Relaxation rate of a birth–death process with inflow

A count n = 0, 1, 2, … rises by one at rate b(n) = 6 (inflow) and falls by one at rate d(n) = 0.2n(n + 2) + 12 min(n, 2) (recombination with an excess partner + service). Bound the generator's gap Δ, with no cut-off on n.

Bounds are rounded outwards (lower ones down, upper ones up), and the constant B in Hardy's inequality is rounded up. Percentages come from the printed bounds.

For any observable f, the differences f(n+1) − f(n) decay under a tridiagonal matrix whose row n is −d(n), a(n) = b(n) + d(n+1), −b(n+1). Constants drop out, so its lowest level is Δ. A positive trial vector with successive ratios v(n) gives Chen's Barta-type bound Δ ≥ inf κ(n), κ = a(n) − d(n)/v(n−1) − b(n+1)v(n).
With v = 1, κ = 0.4n + 0.6 for n ≥ 2, and runs 12.6, 13, 1.4, 1.8, 2.2, 2.6, …. Its least value is at n = 2, so Δ ≥ 7/5.
With v = 7/4, κ = (6n² + 40n + 447)/70 for n ≥ 2, and runs 8.1, 13.9, 551/70, 621/70, 703/70, 797/70, …. Its least value is at n = 2, so Δ ≥ 551/70.

From π(n+1)/π(n) = b(n)/d(n+1), the equilibrium π runs 0.618, 0.294, 0.069, 0.015, 0.0032, …, with median 0. Hardy's inequality gives Δ ≥ 1/(4B), where B is the largest product of a tail's probability and the resistance Σ1/(πb) between it and the median. From the unrounded π, the largest is 0.382 × 0.270 for n ≥ 1. So Δ ≥ 1/(4 × 0.104) ≥ 2.40.

To force κ ≥ x, take p(n) = b(n+1)v(n) from the pivots p(n) = a(n) − x − b(n)d(n)/p(n−1):
n | b | d | a | p at x = 10, rounded down | at 10.2, up
0 | 6 | 0 | 18.6 | 8.6 | 8.4
1 | 6 | 12.6 | 31.6 | 12.8 | 12.4
2 | 6 | 25.6 | 33 | 11 | 10.5
3 | 6 | 27 | 34.8 | 10 | 9.18
4 | 6 | 28.8 | 37 | 9.72 | 7.98
5 | 6 | 31 | 39.6 | – | 6.1
6 | 6 | 33.6 | 42.6 | – | −0.649
As p(4) ≥ (8/5)b(5), continue with v = 8/5. Then κ(5 + j) − 10 ≥ 0.075j² + 1.3j + 0.625 ≥ 0, so Δ ≥ 10. The pivot −0.649 shows that a finite block has a level at or below 10.2, so Δ ≤ 10.2.

The same two tests, with x optimized:
pivots kept | tail v | Δ ≥ | Δ ≤ | width over the best upper bound | seconds
2 | 21/10 | 8.20 | 14.3 | 60% | 0.03
3 | 17/8 | 9.34 | 12.3 | 29% | 0.02
5 | 14/9 | 10.055 | 10.59 | 5.3% | 0.03
7 | 4/3 | 10.1105 | 10.175 | 0.64% | 0.03
9 | 6/5 | 10.1140 | 10.1180 | 0.040% | 0.03
10 | 7/6 | 10.1140 | 10.1149 | 0.0089% | 0.02
12 | 10/9 | 10.1140 | 10.1142 | 0.0020% | 0.02

So 10.1140 ≤ Δ ≤ 10.1142, a width of 0.0020% of the upper bound. Hardy reaches 24% of that bound, and v = 7/4 reaches 78%. The test function n has ⟨b⟩/Var n ≈ 6.00/0.535, about 1.11 times that bound (uncertified).